# Turning a rounded numerical certificate into a proof: 2 electrons in 4 orbitals of propynal

Propynal (C₃H₂O, SMILES C#CC=O, with its heavy atoms numbered from the left). It lies in the xy plane. Bond lengths in Å: C1–C2 1.20. We keep 2 electrons in 4 localized RHF/6-31G* orbitals, and freeze the other 26. Filled in the mean field: 1 = σ(C1–C2). Empty: 2 = πz*(C1–C2), 3 = π*(C1–C2), 4 = σ*(C1–C2). Only the repulsion integrals that round to at least 20 millihartree in size are kept, and the mean field of the others is included in h.

H = Σ h_pq E_pq + ½ Σ (pq|rs) (E_pq E_rs − δ_qr E_ps), where E_pq = a†_p↑ a_q↑ + a†_p↓ a_q↓. It is defined by these rounded integrals, in units of 10 millihartree, with h_pq = h_qp and (pq|rs) = (qp|rs) = (rs|pq). Any others are zero.
h11 = −180, h22 = −75, h33 = −74, h44 = −8, h34 = −1
(11|11) = 77, (11|22) = 54, (11|33) = 54, (11|44) = 73, (22|22) = 52, (22|33) = 48, (22|44) = 56, (33|33) = 52, (33|44) = 57, (44|44) = 75
(12|12) = 3, (13|13) = 3, (14|14) = 14, (23|23) = 2, (24|24) = 5, (34|34) = 5

Proved bounds are rounded outwards, and the gaps between them come from the printed numbers. Means, estimates and other approximate numbers below are rounded one at a time, so a list of them can miss its exact total in the last digit, and one that shows as zero may just be small.

Let E be the lowest energy of 2 electrons with total spin 0. A numerical solver can find a sum of squares that nearly equals H − L, but its output is inexact, so it proves nothing as it stands. The aim is to repair it while giving up as little of L as possible. We keep very few digits here, so that the cost of each step shows.

## A trial state

H is small enough to diagonalize numerically, so we use the ground state and its energy to choose a short trial state, allowing up to nine configurations and 30 determinants in all. For an upper bound, mix these configurations, where |2000⟩ means a†_1↑ a†_1↓ acting on the vacuum, and so on:
φ1 = |2000⟩
φ2 = |0002⟩
φ3 = |0200⟩
φ4 = |0020⟩
The determinant |2000⟩ has the energy −2·180 + 77 = −283. By the Slater–Condon rules, the lower triangle of ⟨φi|H + 283|φj⟩ is
φ1: 0
φ2: 14, 342
φ3: 3, 5, 185
φ4: 3, 5, 2, 187
Take ψ = 100 φ1 − 4 φ2 − φ3 − φ4. Then ⟨ψ|H + 283|ψ⟩ = −6472 and ⟨ψ|ψ⟩ = 10018, so E ≤ −283 − 6472/10018 ≤ −283.64.

## The solver's answer

Let e_pqrs = E_pq E_rs − δ_qr E_ps, n_p = E_pp and T_pq = E_pq + E_qp, with numbers in place of subscripts, as in e1123, let N count the electrons, and let S² be the square of their total spin. P_pp = a_p↓ a_p↑ and P_pq = a_q↓ a_p↑ + a_p↓ a_q↑ remove singlet pairs. R_pq = (√2 a_q↑ a_p↑, a_q↓ a_p↑ + a_q↑ a_p↓, √2 a_q↓ a_p↓) removes a triplet pair. Products of vectors are summed over their components. We give the solver a small penalty, refined over three runs, that favours using fewer operators. Here we let the solver use only the P and R and their adjoints. The solver says that H − L ≈ Σ G_XY X†Y + Z, with L = −283.66, where
Z = (N − 2)(−49.6 − 55.1 n1 + 24 n2 + 23 n3 − 43.3 n4 + T34) − 1.9 S²
vanishes on the states in question. G should be positive semidefinite, which would make the first part a sum of squares. It has these blocks, shown by their lower triangles.

Block 1:
P11: 0.3
P22: 0.2, 1.2
P33: 0.3, 2, 3.2
P44: 6.6, 4.9, 4.9, 158.5
P34: 0, 0, −1, −1, 39.8

Block 2:
P12: 42.7

Block 3:
P13: 43.2
P14: −0.5, 91.3

Block 4:
P23: 0.1
P24: −0.5, 38.8

Block 5:
R12: 41.5

Block 6:
R13: 42
R14: −0.5, 79.2

Block 7:
R23: 0
R24: −0.5, 35.6

Block 8:
R34: 36.6

Block 9:
P11†: 184.1
P22†: 2.8, 0
P33†: 2.7, 0, 0
P44†: 7.4, 0.1, 0.1, 0.3

## What is wrong with it

First, the identity isn't exact. To find the error ε = H − L − Z − Σ G X†Y, put everything in normal order, using
P_pr†P_qs = e_pqrs + e_psrq, halved for each P with two equal indices
R_pr†R_qs = e_pqrs − e_psrq
The adjoints of P and R give the same two-electron terms, along with one-electron terms and constants from their commutators. An operator and its adjoint have the same mean in a real state, so we count them together. For example, here are a few coefficients in H, less those in Z and in each block that has them:
e1122: 54 + 30.15 − 42.7 − 41.5 = −0.05
e1221: 3 − 1.9 − 42.7 + 41.5 = −0.1
e1331: 3 − 1.9 − 43.2 + 42 = −0.1
e2244: 56 + 18.35 − 38.8 − 35.6 = −0.05
e3443: 5 − 1.9 − 39.8 + 36.6 = −0.1
Altogether,
ε = 0.06 + 0.025 E11 + 0.025 E22 + 0.025 E33 + 0.025 E44 − 0.025 e1111 − 0.05 e1122 − 0.05 e1133 − 0.05 e1144 − 0.1 e1221 − 0.1 e1331 − 0.025 e2222 − 0.05 e2233 − 0.05 e2244 − 0.1 e2442 − 0.025 e3333 − 0.05 e3344 − 0.1 e3443 − 0.025 e4444

Second, an optimal G has eigenvalues at zero, and rounding pushes some of them below it. The blocks' lowest eigenvalues, rounded down and checked exactly, are −0.086, 42.7, 43.194, 0.093, 41.5, 41.993, −0.008, 36.6 and −0.085.

## The crudest repair

The mean of each E is at most 2 in size, and that of each e at most 4. Adding up the sizes of the coefficients gives ε ≥ 0.06 − 2·0.1 − 4·0.8 = −3.34. A block whose lowest eigenvalue is −η is at least −η Σ X†X, and each X†X is at most its largest eigenvalue:
block 1: Σ X†X ≤ 1 + 1 + 1 + 1 + 2 = 6
block 7: Σ X†X ≤ 6 + 6 = 12
block 9: Σ X†X ≤ 1 + 1 + 1 + 1 = 4
So E ≥ −283.66 − 3.34 − 6·0.086 − 12·0.008 − 4·0.085 = −287.952.

## Using the number of pairs

That allows every term of ε to be as bad as the limits of 2 and 4 permit, all at once, although its mean in ψ is only about 0.06. A better way is to treat ε like a Hamiltonian. For a fixed number of particles it is a constant plus a sum over pairs, with its one-particle part shared among each particle's partners. So it is at least that constant, plus the number of singlet pairs times the lowest singlet eigenvalue of that two-particle matrix, and the same for triplets. Here the electrons form 1 singlet and 0 triplet pairs, and the 6 holes 6 and 9. With the eigenvalues rounded down,
by electrons, ε ≥ 0.06 − 0.1 = −0.04
by holes, ε ≥ −0.34 − 6·0.1 = −0.94

The same method applies to the sum of the terms −η Σ X†X, whose mean in ψ is about −0.34. By electrons, it is at least −0.34 − 0.002 = −0.342. By holes, it is at least −0.612 − 6·0.137 + 9·0.044 = −1.038. So E ≥ −283.66 − 0.04 − 0.342 = −284.042.

## Letting the pair blocks absorb the errors

An error only matters in the directions where G is nearly zero. Elsewhere G can absorb it for nothing. The blocks of P and R are themselves a two-particle matrix for electrons, and those of their adjoints are one for holes. So add ε, and the terms −η Σ X†X of all the other blocks, to one of these before taking its lowest eigenvalues.
With blocks 1, 2, 3, 4, 5, 6, 7 and 8, by electrons, the sum is at least −0.28 − 0.001 = −0.281.
With block 9, by holes, the sum is at least −0.952 − 6·0.194 + 9·0.05 = −1.666.
So E ≥ −283.66 − 0.281 = −283.941.
We try the remaining repairs only by electrons.

## Raising only the cheap diagonal entries

Adding η to every diagonal entry of a block costs η times the mean of Σ X†X. It may be cheaper to raise only the entries that its negative directions need, and among those to prefer an X†X with a small mean in ψ.
In block 9 the means are about 0.00, 1.00, 1.00 and 1.00. Adding 0.1 for P22†, 0.09 for P33† and 0.02 for P44† makes it positive.
With these in place of the terms in η, the sum by electrons is at least −0.15 − 0.024 = −0.174. So E ≥ −283.66 − 0.174 = −283.834.

## Writing out the squares instead

Another way to make a block positive is to write it as explicit squares. Complete the square on its largest diagonal entry, round the coefficients, and repeat until only rounding errors are left. Squares are positive however they are rounded, and what is left of the block joins ε.
block 9: 184|P11† + 0.02 P22† + 0.01 P33† + 0.04 P44†|²
With no terms in η, the sum by electrons is then at least 0.0736 − 1.285 = −1.2114. So E ≥ −283.66 − 1.2114 = −284.8714.

## What each repair costs

| repair | loss from L, in millihartree |
| --- | --- |
| adding up the sizes | 42.9 |
| counting pairs | 3.82 |
| absorbing the errors | 2.81 |
| raising only the cheap entries | 1.74 |
| writing out the squares | 12.1 |

## Result

So, rounding outwards, −283.84 ≤ E ≤ −283.64 is proved for this Hamiltonian. The window is 0.20 wide (about 2.0 millihartree). Diagonalizing in floating point gives E ≈ −283.65, which isn't part of the proof.

# The same method for 2 electrons in 4 orbitals of propynal with its C1–C2 bond stretched to 1.70 Å

Propynal (C₃H₂O, SMILES C#CC=O, with its heavy atoms numbered from the left), with its C1–C2 bond stretched from 1.20 to 1.70 Å. It lies in the xy plane. We keep 2 electrons in 4 localized RHF/6-31G* orbitals, and freeze the other 26. Filled in the mean field: 1 = σ(C1–C2). Empty: 2 = πz*(C1–C2), 3 = π*(C1–C2), 4 = σ*(C1–C2). Only the repulsion integrals that round to at least 20 millihartree in size are kept, and the mean field of the others is included in h.

H = Σ h_pq E_pq + ½ Σ (pq|rs) (E_pq E_rs − δ_qr E_ps), where E_pq = a†_p↑ a_q↑ + a†_p↓ a_q↓. It is defined by these rounded integrals, in units of 10 millihartree, with h_pq = h_qp and (pq|rs) = (qp|rs) = (rs|pq). Any others are zero.
h11 = −139, h22 = −79, h33 = −76, h44 = −65, h34 = −1
(11|11) = 62, (11|22) = 46, (11|33) = 46, (11|44) = 62, (22|22) = 53, (22|33) = 37, (22|44) = 48, (33|33) = 52, (33|44) = 50, (44|44) = 66
(12|12) = 3, (13|13) = 3, (14|14) = 16, (24|24) = 4, (34|34) = 4
(22|14) = 8, (33|14) = −7
(12|24) = 2, (13|34) = −2

Let E be the lowest energy of 2 electrons with total spin 0.

## A trial state

H is small enough to diagonalize numerically, so we use the ground state and its energy to choose a short trial state, allowing up to nine configurations and 30 determinants in all. For an upper bound, mix these configurations, where |2000⟩ means a†_1↑ a†_1↓ acting on the vacuum, and so on:
φ1 = |2000⟩
φ2 = |0002⟩
φ3 = |0200⟩
φ4 = |0020⟩
The determinant |2000⟩ has the energy −2·139 + 62 = −216. By the Slater–Condon rules, the lower triangle of ⟨φi|H + 216|φj⟩ is
φ1: 0
φ2: 16, 152
φ3: 3, 4, 111
φ4: 3, 4, 0, 116
Take ψ = 50 φ1 − 5 φ2 − φ3 − φ4. Then ⟨ψ|H + 216|ψ⟩ = −4493 and ⟨ψ|ψ⟩ = 2527, so E ≤ −216 − 4493/2527 ≤ −217.77.

## The solver's answer

Here we let the solver use only the P and R and their adjoints. The solver says that H − L ≈ Σ G_XY X†Y + Z, with L = −217.79, where
Z = (N − 2)(−59 − 18.7 n1 + 20 n2 + 17 n3 + 5 n4 + 0.1 T13 + T34)
vanishes on the states in question. G should be positive semidefinite, which would make the first part a sum of squares. It has these blocks, shown by their lower triangles.

Block 1:
P11: 0.6
P22: 0.7, 13
P33: 0.8, −0.1, 18
P44: 5.8, 3.8, 3.8, 55
P13: 0, 0, −0.1, 0, 25.3
P14: 0, 2, −2, 0, −0.5, 45.8
P34: −0.1, 0, −1, −1, −4.5, 0, 16

Block 2:
P12: 23.8
P23: 0, 0
P24: 5, −0.5, 13.5

Block 3:
R12: 20.9
R23: 0, 0
R24: −3, −0.5, 9.5

Block 4:
R13: 22.4
R14: −0.5, 29.8
R34: 2.5, 0, 12

Block 5:
P11†: 98.7
P22†: 2.3, 0.1
P33†: 2.2, 0.1, 0
P44†: 10.2, 0.2, 0.2, 1
P13†: −0.1, 0, 0, 0, 0
P34†: 0.1, 0, 0, 0, 0, 0

## What is wrong with it

First, the identity isn't exact.
For example, here are a few coefficients in H, less those in Z and in each block that has them:
e1111: 31 + 18.7 − 0.3 − 49.35 = 0.05
e1144: 62 + 13.7 − 45.8 − 29.8 = 0.1
e1221: 3 − 23.8 + 20.9 = 0.1
e1331: 3 − 25.3 + 22.4 = 0.1
e2222: 26.5 − 20 − 6.5 − 0.05 = −0.05
Altogether,
ε = −0.01 + 0.1 E22 + 0.05 e1111 + 0.1 e1144 + 0.1 e1221 − 0.2 e1322 + 0.1 e1331 − 0.2 e1344 − 0.05 e2222

Second, an optimal G has eigenvalues at zero, and rounding pushes some of them below it. The blocks' lowest eigenvalues, rounded down and checked exactly, are −0.028, −0.021, −0.028, 11.429 and −0.081.

## The crudest repair

Adding up the sizes of the coefficients gives ε ≥ −0.01 − 2·0.1 − 4·0.8 = −3.41. A block whose lowest eigenvalue is −η is at least −η Σ X†X, and each X†X is at most its largest eigenvalue:
block 1: Σ X†X ≤ 1 + 1 + 1 + 1 + 2 + 2 + 2 = 10
block 2: Σ X†X ≤ 2 + 2 + 2 = 6
block 3: Σ X†X ≤ 6 + 6 + 6 = 18
block 5: Σ X†X ≤ 1 + 1 + 1 + 1 + 2 + 2 = 8
So E ≥ −217.79 − 3.41 − 10·0.028 − 6·0.021 − 18·0.028 − 8·0.081 = −222.758.

## Using the number of pairs

That allows every term of ε to be as bad as the limits of 2 and 4 permit, all at once, although its mean in ψ is only about 0.09. A better way is to treat ε like a Hamiltonian. Here the electrons form 1 singlet and 0 triplet pairs, and the 6 holes 6 and 9. With the eigenvalues rounded down,
by electrons, ε ≥ −0.01 − 0.062 = −0.072
by holes, ε ≥ 0.19 − 6·0.088 − 9·0.103 = −1.265

The same method applies to the sum of the terms −η Σ X†X, whose mean in ψ is about −0.43. By electrons, it is at least −0.648 + 0.053 = −0.595. By holes, it is at least −0.91 − 6·0.143 + 9·0.05 = −1.318. So E ≥ −217.79 − 0.072 − 0.595 = −218.457.

## Letting the pair blocks absorb the errors

The blocks of P and R are themselves a two-particle matrix for electrons, and those of their adjoints are one for holes. So add ε, and the terms −η Σ X†X of all the other blocks, to one of these before taking its lowest eigenvalues.
With blocks 1, 2, 3 and 4, by electrons, the sum is at least −0.658 + 0.314 = −0.344.
With block 5, by holes, the sum is at least −0.72 − 6·0.1 − 9·0.053 = −1.797.
So E ≥ −217.79 − 0.344 = −218.134.
We try the remaining repairs only by electrons.

## Raising only the cheap diagonal entries

In block 5 the means are about 0.01, 1.00, 1.00, 0.99, 0.02 and 1.98. Adding 0.02 for P22†, 0.09 for P33†, 0.1 for P44†, 0.04 for P13† and 0.01 for P34† makes it positive.
With these in place of the terms in η, the sum by electrons is at least −0.32 + 0.151 = −0.169. So E ≥ −217.79 − 0.169 = −217.959.

## Writing out the squares instead

block 5: 98.7|P11† + 0.02 P22† + 0.02 P33† + 0.1 P44†|²
With no terms in η, the sum by electrons is then at least 0.02404 − 0.034 = −0.00996. So E ≥ −217.79 − 0.00996 = −217.79996.

## What each repair costs

| repair | loss from L, in millihartree |
| --- | --- |
| adding up the sizes | 49.7 |
| counting pairs | 6.67 |
| absorbing the errors | 3.44 |
| raising only the cheap entries | 1.69 |
| writing out the squares | 0.0996 |

## Result

So, rounding outwards, −217.80 ≤ E ≤ −217.77 is proved for this Hamiltonian. The window is 0.03 wide (about 0.30 millihartree). Diagonalizing in floating point gives E ≈ −217.78, which isn't part of the proof.

# The same method for one C–C σ bond and two empty orbitals of propynal with its C1–C2 bond stretched to 2.45 Å

Propynal (C₃H₂O, SMILES C#CC=O, with its heavy atoms numbered from the left), with its C1–C2 bond stretched from 1.20 to 2.45 Å. It lies in the xy plane. We keep 2 electrons in 4 localized RHF/6-31G* orbitals, and freeze the other 26. Filled in the mean field: 1 = σ(C1–C2). Empty: 2 = pz(C1), 3 = p(C2), 4 = σ*(C1–C2). Only the repulsion integrals that round to at least 20 millihartree in size are kept, and the mean field of the others is included in h.

H = Σ h_pq E_pq + ½ Σ (pq|rs) (E_pq E_rs − δ_qr E_ps), where E_pq = a†_p↑ a_q↑ + a†_p↓ a_q↓. It is defined by these rounded integrals, in units of 10 millihartree, with h_pq = h_qp and (pq|rs) = (qp|rs) = (rs|pq). Any others are zero.
h11 = −94, h22 = −58, h33 = −65, h44 = −64, h34 = 1
(11|11) = 40, (11|22) = 35, (11|33) = 38, (11|44) = 43, (22|22) = 61, (22|33) = 21, (22|44) = 42, (33|33) = 61, (33|44) = 41, (44|44) = 52
(12|12) = 2, (13|13) = 2, (14|14) = 15, (24|24) = 3, (34|34) = 3
(22|14) = 14, (33|14) = −14
(12|24) = 2, (13|34) = −2

Let E be the lowest energy of 2 electrons with total spin 0.

## A trial state

H is small enough to diagonalize numerically, so we use the ground state and its energy to choose a short trial state, allowing up to nine configurations and 30 determinants in all. For an upper bound, mix these configurations, where |2000⟩ means a†_1↑ a†_1↓ acting on the vacuum, and so on:
φ1 = |2000⟩
φ2 = |0002⟩
φ3 = |0020⟩
The determinant |2000⟩ has the energy −2·94 + 40 = −148. By the Slater–Condon rules, the lower triangle of ⟨φi|H + 148|φj⟩ is
φ1: 0
φ2: 15, 72
φ3: 2, 3, 79
Take ψ = 50 φ1 − 10 φ2 − φ3. Then ⟨ψ|H + 148|ψ⟩ = −7861 and ⟨ψ|ψ⟩ = 2601, so E ≤ −148 − 7861/2601 ≤ −151.02.

## The solver's answer

Here we let the solver use only the P and R and their adjoints. The solver says that H − L ≈ Σ G_XY X†Y + Z, with L = −151.05, where
Z = (N − 2)(−51 − 4.2 n1 + 7 n2 + 14 n3 + 11.1 n4 − 0.1 T13 + 0.1 T14 − T34)
vanishes on the states in question. G should be positive semidefinite, which would make the first part a sum of squares. It has these blocks, shown by their lower triangles.

Block 1:
P11: 1.2
P22: 1.3, 47
P33: 1.2, 0, 33
P44: 5.6, 2.9, 2.8, 27.9
P13: 0, 0, 0.1, 0, 15.1
P14: 0, 2, −2, −0.1, 0.5, 25.5
P34: 0.2, 0, 1, 1, −8, 0.1, 9.4

Block 2:
P12: 17.1
P23: 0.1, 0
P24: 8, 0.5, 13.4

Block 3:
R12: 15.1
R23: −0.1, 0
R24: −6, 0.5, 10.4

Block 4:
R13: 13.1
R14: 0.5, 10.5
R34: 6, 0.1, 6.5

Block 5:
P11†: 47.1
P22†: 0.7, 0
P33†: 0.8, 0, 0
P44†: 9.4, 0.1, 0.2, 1.9
P13†: 0.1, 0, 0, 0, 0
P14†: −0.1, 0, 0, 0, 0, 0
P34†: −0.2, 0, 0, 0, 0, 0, 0

## What is wrong with it

First, the identity isn't exact.
For example, here are a few coefficients in H, less those in Z and in each block that has them:
e1144: 43 − 6.9 − 25.5 − 10.5 = 0.1
e1422: 28 − 0.2 − 16 − 12 = −0.2
e1433: −28 − 0.2 + 16 + 12 = −0.2
e2244: 42 − 18.1 − 13.4 − 10.4 = 0.1
e3443: 3 − 9.4 + 6.5 = 0.1
Altogether,
ε = 0.05 − 0.1 E11 + 0.05 e1111 + 0.1 e1144 − 0.2 e1322 − 0.2 e1344 − 0.2 e1422 − 0.2 e1433 + 0.1 e2244 + 0.1 e3443

Second, an optimal G has eigenvalues at zero, and rounding pushes some of them below it. The blocks' lowest eigenvalues, rounded down and checked exactly, are 0.05, −0.022, −0.027, 2.948 and −0.063.

## The crudest repair

Adding up the sizes of the coefficients gives ε ≥ 0.05 − 2·0.1 − 4·1.15 = −4.75. A block whose lowest eigenvalue is −η is at least −η Σ X†X, and each X†X is at most its largest eigenvalue:
block 2: Σ X†X ≤ 2 + 2 + 2 = 6
block 3: Σ X†X ≤ 6 + 6 + 6 = 18
block 5: Σ X†X ≤ 1 + 1 + 1 + 1 + 2 + 2 + 2 = 10
So E ≥ −151.05 − 4.75 − 6·0.022 − 18·0.027 − 10·0.063 = −157.048.

## Using the number of pairs

That allows every term of ε to be as bad as the limits of 2 and 4 permit, all at once, although its mean in ψ is only about −0.05. A better way is to treat ε like a Hamiltonian. Here the electrons form 1 singlet and 0 triplet pairs, and the 6 holes 6 and 9. With the eigenvalues rounded down,
by electrons, ε ≥ 0.05 − 0.188 = −0.138
by holes, ε ≥ 0.55 − 6·0.219 − 9·0.146 = −2.078

The same method applies to the sum of the terms −η Σ X†X, whose mean in ψ is about −0.32. By electrons, it is at least −0.63 + 0.063 = −0.567. By holes, it is at least −0.618 − 6·0.085 + 9·0.028 = −0.876. So E ≥ −151.05 − 0.138 − 0.567 = −151.755.

## Letting the pair blocks absorb the errors

The blocks of P and R are themselves a two-particle matrix for electrons, and those of their adjoints are one for holes. So add ε, and the terms −η Σ X†X of all the other blocks, to one of these before taking its lowest eigenvalues.
With blocks 1, 2, 3 and 4, by electrons, the sum is at least −0.58 + 0.205 = −0.375.
With block 5, by holes, the sum is at least −0.068 − 6·0.172 − 9·0.105 = −2.045.
So E ≥ −151.05 − 0.375 = −151.425.
We try the remaining repairs only by electrons.

## Raising only the cheap diagonal entries

In block 5 the means are about 0.04, 1.00, 1.00, 0.96, 0.08, 0.00 and 1.92. Adding 0.05 for P22†, 0.04 for P33†, 0.13 for P44†, 0.05 for P13†, 0.06 for P14† and 0.04 for P34† makes it positive.
With these in place of the terms in η, the sum by electrons is at least −0.47 + 0.133 = −0.337. So E ≥ −151.05 − 0.337 = −151.387.

## Writing out the squares instead

block 5: 47.1|P11† + 0.01 P22† + 0.02 P33† + 0.2 P44†|²
With no terms in η, the sum by electrons is then at least 0.04245 − 0.051 = −0.00855. So E ≥ −151.05 − 0.00855 = −151.05855.

## What each repair costs

| repair | loss from L, in millihartree |
| --- | --- |
| adding up the sizes | 60.0 |
| counting pairs | 7.05 |
| absorbing the errors | 3.75 |
| raising only the cheap entries | 3.37 |
| writing out the squares | 0.0855 |

## Result

So, rounding outwards, −151.06 ≤ E ≤ −151.02 is proved for this Hamiltonian. The window is 0.04 wide (about 0.40 millihartree). Diagonalizing in floating point gives E ≈ −151.04, which isn't part of the proof.